Freezing one spin at a time: a lower bound for a 15-site piece of the square lattice in the Hubbard model

The sites, with one orbital each, lie on a square grid:

             1
 2   3   4   5   6   7   8   9
10  11  12  13          14  15

The 18 nearest-neighbour bonds are 2–3–…–9, 10–11–12–13, 14–15, 1–5, 2–10, 3–11, 4–12, 5–13, 8–14 and 9–15. The Hamiltonian is H = −Σ tᵢⱼhᵢⱼ + U Σ nᵢ↑nᵢ↓, where hᵢⱼ = Σσ (c†ᵢσ cⱼσ + h.c.) hops along a bond. The hopping tᵢⱼ is −0.2 on the diagonals 1–4, 1–6, 2–11, 3–10, 3–12, 4–11, 4–13, 5–12, 6–13, 7–14, 8–15 and 9–14, and 1 on the other bonds, with U = 3.

We bound E₀, the lowest energy of this finite lattice model with 12 electrons, from below using only 15×15 matrices.

Bounds are rounded outwards (lower ones down, upper ones up), unless marked “about”. Gaps and percentages come from the printed numbers.

The one-electron levels are −2.354, −1.979, −1.736, −1.265, −0.952, −0.782, −0.225, −0.200, −0.107, 0.295, 0.632, 1.118, 2.077, 2.420 and 3.058, so 12 free electrons close a shell below a gap of 0.557. Minimizing the one-body part and the interaction separately gives about −18.14. From above, the best determinant found, with Sᶻ = 1, gives −11.246 and a matrix-product state of bond dimension 200 gives E₀ ≤ −12.661, a correlation energy of 1.415.

Every multiplet has a state with six electrons of each spin. Write H = H↑ + H↓, where H↑ has the up spins' one-body terms and half of the interaction. The down electrons don't move in H↑ (a Falicov–Kimball model), so its minimum is found by freezing them on six sites, raising those by 1.5, and filling the lowest six levels. H↓ has the same minimum. There are 5,005 patterns, and all were bounded in interval arithmetic in 0.3 s. These are the lowest eight and the highest two. A bond is cut if just one of its ends holds a frozen electron.

frozen on | equivalent patterns | nearest-neighbour bonds cut | moving electrons there | energy ≥
{1, 2, 6, 9, 13, 14} | 1 | 11 | 0.87 | −7.1116
{1, 2, 6, 9, 13, 15} | 1 | 9 | 0.79 | −7.0987
{1, 6, 9, 11, 13, 14} | 1 | 12 | 0.88 | −7.0949
{1, 6, 9, 11, 13, 15} | 1 | 10 | 0.81 | −7.0816
{1, 2, 6, 9, 11, 14} | 1 | 12 | 0.92 | −7.0589
{1, 6, 7, 9, 13, 14} | 1 | 9 | 0.83 | −7.0487
{1, 4, 6, 9, 13, 14} | 1 | 12 | 0.88 | −7.0485
{1, 2, 6, 9, 11, 15} | 1 | 10 | 0.85 | −7.0483
{3, 4, 5, 11, 12, 13} | 1 | 4 | 0.94 | −5.9138
{3, 4, 5, 6, 7, 8} | 1 | 7 | 0.94 | −5.8827

With {1, 2, 6, 9, 13, 14} frozen, the filled levels are −2.193, −1.580, −1.362, −0.792, −0.674 and −0.510, and the next is 0.287. Before rounding, the filled levels add up to the table's first energy, so E₀ ≥ 2×(−7.1116) = −14.2232. That closes 71% of the distance from −18.14 to the upper bound and leaves 110% of the correlation energy.

Nothing yet makes the frozen and the moving electrons share one density, as the two spins do at Sᶻ = 0 in any multiplet. Adding Σ wᵢ(nᵢ↑ − nᵢ↓) to H↑ and subtracting it from H↓ leaves H unchanged, and keeps the halves mirror images. A moving electron now pays wᵢ and a frozen one −wᵢ. The table gives densities per spin and site for the pattern above, each rounded on its own, and tuned values of w, with w₁ = 0.

site | frozen | moving | trial state | w
1 | 1 | 0.09 | 0.41 | 0
2 | 1 | 0.16 | 0.41 | 0.09
3 | 0 | 0.64 | 0.45 | 0.16
4 | 0 | 0.48 | 0.47 | 0.17
5 | 0 | 0.69 | 0.46 | 0.27
6 | 1 | 0.15 | 0.38 | 0.09
7 | 0 | 0.50 | 0.41 | 0.15
8 | 0 | 0.49 | 0.37 | 0.13
9 | 1 | 0.15 | 0.28 | 0.03
10 | 0 | 0.57 | 0.46 | 0.1
11 | 0 | 0.44 | 0.41 | 0.12
12 | 0 | 0.68 | 0.44 | 0.19
13 | 1 | 0.15 | 0.39 | 0.05
14 | 1 | 0.16 | 0.31 | 0.04
15 | 0 | 0.65 | 0.35 | 0.07

lowest patterns now | bonds cut | filled levels' sum ≥ | Σw over the pattern | energy ≥
{1, 3, 4, 9, 10, 12} | 10 | −6.0549 | 0.65 | −6.7049
{1, 3, 4, 10, 12, 14} | 10 | −6.0439 | 0.66 | −6.7039
{1, 2, 5, 7, 12, 14} | 12 | −5.9614 | 0.74 | −6.7014
{3, 4, 9, 10, 11, 13} | 9 | −6.0703 | 0.63 | −6.7003
{3, 4, 10, 11, 13, 14} | 9 | −6.0600 | 0.64 | −6.7000
{1, 5, 7, 8, 12, 14} | 9 | −5.9184 | 0.78 | −6.6984

So E₀ ≥ 2×(−6.7049) = −13.4098, and the gap shrinks by 52%, to 53% of the correlation energy. For other U and electron numbers N the same steps give:

U | N | a lowest pattern at w = 0 | bonds cut | E₀ ≥ | with tuned w | E₀ ≤ (determinant)
−4 | 12 | {3, 5, 8, 10, 12, 15} | 17 | −34.071 | −33.544 | −31.285
0.5 | 12 | {1, 2, 6, 9, 13, 14} | 11 | −17.252 | −16.982 | −16.883
2 | 12 | {1, 2, 6, 9, 13, 14} | 11 | −15.207 | −14.443 | −13.164
4 | 12 | {1, 2, 6, 9, 13, 15} | 9 | −13.514 | −12.671 | −9.869
8 | 12 | {1, 2, 9, 10, 13, 15} | 7 | −12.137 | −11.335 | −7.808
16 | 12 | {1, 2, 9, 10, 14, 15} | 5 | −11.488 | −10.878 | −7.557
3 | 6 | {1, 2, 13} | 5 | −11.581 | −11.090 | −10.160
3 | 8 | {1, 10, 14, 15} | 5 | −13.442 | −12.876 | −11.441
3 | 10 | {1, 2, 4, 9, 10} | 8 | −14.398 | −13.624 | −11.761
3 | 14 | {1, 2, 4, 6, 11, 13, 15} | 15 | −13.066 | −12.650 | −10.237
3 | 16 | {3, 5, 6, 7, 8, 10, 12, 15} | 15 | −10.251 | −9.952 | −7.553
3 | 18 | {3, 4, 5, 7, 8, 10, 12, 13, 15} | 12 | −5.995 | −5.422 | −3.358